The electric field gradient at Be in BeH₂⁺ from energy bounds alone

BeH₂⁺ is linear, in the order H–Be–H along z. It has Be–H = 1.46 Å. Ĥ is the Coulomb Hamiltonian of 3 electrons in all 23 cc-pVDZ orbitals outside a frozen core of 2 electrons, where Hartree–Fock (ROHF) fills 2σg² 1σu¹. Its rounded integrals define a finite-basis problem, not the continuum one. Energies are in mEh, with totals counted from E(ROHF) = −15.346 Eh. The lowest spin-averaged Fock levels are 2σg −760 (55% on H), 1σu −605 (55% on H), 1πu −180 (100% on Be), 3σg −96 (59% on Be), 2σu −3 and 4σg 54. Percentages are uncertified weights of orbitals on sets of like atoms and, below, of vectors in excitations i → a of the ROHF determinant (only the largest are listed).

ψ is the lowest of 612 ²B₁u states (in D₂h), and A is the electric field gradient at Be, Σq(3z² − r²)/r⁵ over all other charges q, about that nucleus (in a.u.). Operators are projected on these states. Enclose ⟨A⟩ in ψ from the concavity of the lowest energy of Ĥ + λA, using a sharp floor under the second level and these trial states, found anew at each λ in fixed orbitals: Ritz vectors in the Hartree–Fock determinant's Krylov spaces. Bounds are rounded outwards. Widths are taken from the printed bounds; other table entries, intermediate steps and diagnostics use unrounded values.

As exceptions, the worked example's bounds on ⟨A⟩, its δ, each λ* and ratios quoted in the text come from the printed numbers. The Ritz bound U is rounded up, and Temple's L down.

Shell by shell, ROHF gives 0.1895 (nuclei and frozen electrons) − 2×0.0610 (2σg) − 0.1815 (1σu) ≈ −0.114. A's spectrum lies between A₋ = −1.66 and A₊ = 1.07. With ψ as a trial state, the lowest ²B₁u level of Ĥ + λ(A + 0.11) obeys E₀(λ) ≤ E₀(0) + λ(⟨A⟩ + 0.11). So ⟨A⟩ is enclosed by a Ritz bound U ≥ E₀(0) and Temple's L = E − σ²/(β − E) ≤ E₀(±λ), where E and σ are a trial state's mean energy and spread. β is the second level (at λ = 0, 81% 2σg → 3σg) rounded down, and is proved by an untimed Cholesky factorization after lifting the lowest state. λ is in mEh per a.u.

Krylov 6 (6 functions) has U = −60.03. At λ = 100, L = −59.864 − 24.166²/(319 + 59.864) ≈ −61.41, so ⟨A⟩ ≥ −0.11 + (−61.41 + 60.03)/100 ≈ −0.124. At λ = −200, L = −66.856 − 34.156²/(326 + 66.856) ≈ −69.83, so ⟨A⟩ ≤ −0.11 + (−60.03 + 69.83)/200 ≈ −0.061.
λ | E | σ | β | L | ⟨A⟩
−1000 | −152.64 | 78.6 | 82 | −178.95 | ≤ 0.009
−500 | −89.56 | 43.1 | 297 | −94.37 | ≤ −0.041
−200 | −66.86 | 34.2 | 326 | −69.83 | ≤ −0.061
−100 | −62.46 | 31.3 | 328 | −64.97 | ≤ −0.060
−50 | −60.98 | 29.6 | 328 | −63.24 | ≤ −0.045
0 | −60.03 | 27.7 | 327 | −62.03 | –
20 | −59.81 | 27.0 | 325 | −61.71 | ≥ −0.194
50 | −59.64 | 25.9 | 323 | −61.40 | ≥ −0.138
100 | −59.86 | 24.2 | 319 | −61.41 | ≥ −0.124
200 | −62.29 | 22.6 | 302 | −63.69 | ≥ −0.129
500 | −89.33 | 45.8 | 195 | −96.71 | ≥ −0.184

Summed over excited states, the uncertified curvature −E₀″(0) is χ = 2×0.113²/387 (81% 2σg → 3σg) + 2×0.0909²/472 (36% 1σu → 2σu) + 2×0.121²/693 (21% 2σg → 4σg) + 2×0.0961²/918 (23% 2σg² → 1σu 3σu) + … ≈ 0.000225. If the uncertainty δ = U − L(0) = 2.00 and χ stayed constant, ±λ would give a width of 2δ/λ + χλ, which is least, 0.060, at λ* = √(4.00/0.000225) ≈ 130. Of the actual 0.063, rounding aside, about 52% comes from curvature, 37% from the errors of L and the rest from the error of U. Upper bounds E cannot replace L: doing so at λ = ±5 would claim [−0.09704, −0.09591], and miss the true −0.09525.

For each trial space, trying round λ in a range set by λ*, the excitation gap and A's spread, and with the width in units of 0.0187, the distance from ROHF's −0.1140 to the uncertified true −0.0953:
trial | dimension | ms each | δ | λ* | best λ tried | lower | upper | width
ROHF | 1 | <0.1 | 250 | 1500 | ±500 | −1.2 | 0.6 | 96
Krylov 2 | 2 | 1 | 83 | 860 | ±500 | −0.52 | 0.19 | 38
Krylov 4 | 4 | 2 | 9.0 | 280 | ±200 | −0.17 | −0.01 | 8.6
Krylov 6 | 6 | 3 | 2.0 | 130 | 100, −200 | −0.124 | −0.061 | 3.4
Krylov 8 | 8 | 4 | 0.31 | 52 | ±50 | −0.107 | −0.083 | 1.3
Krylov 12 | 12 | 5 | 0.0065 | 7.6 | ±10 | −0.0971 | −0.0934 | 0.20
Krylov 16 | 16 | 7 | 8.7×10⁻⁵ | 0.88 | ±1 | −0.09546 | −0.09505 | 0.022

From Krylov 6 to Krylov 16, δ shrinks 23000-fold and the width 150-fold. The ROHF value, −0.113987, is first excluded by Krylov 8, and Krylov 16 proves that correlation in this space raises ⟨A⟩ by 0.01852 to 0.01894 a.u. ⟨A⟩ is negative, as Krylov 4 is the first to prove. Of the uncertified shift, 0.0187, changes of occupation (chiefly 2σg −0.083, 1σu −0.007, 1πu +0.013, 3σg +0.039 and 5σg +0.011) supply 0.0052. The other 0.0135 is off-diagonal, A_pq times the density matrix, with its largest terms from 1σu–3σu (2×0.208×0.0209 ≈ 0.0087), 2σg–3σg (2×0.0424×0.0268 ≈ 0.0023) and 2σg–6σg (2×0.0554×0.0180 ≈ 0.0020).

Varying Be–H, with new orbitals but λ kept near its best value above, Krylov 16 gives:
Be–H | ROHF value | β − U | δ | λ | lower | upper
1.30 Å | −0.104 | 440 | 3.2×10⁻⁵ | ±0.5 | −0.08781 | −0.08755
1.46 Å | −0.114 | 387 | 8.7×10⁻⁵ | ±1 | −0.09546 | −0.09505
1.70 Å | −0.109 | 311 | 0.00037 | ±2 | −0.08703 | −0.08626
2.00 Å | −0.089 | 238 | 0.0023 | ±5 | −0.0633 | −0.0615
2.30 Å | −0.064 | 190 | 0.0081 | ±5 | −0.0387 | −0.0348

So ⟨A⟩ is lower at 1.46 Å than at any other value shown.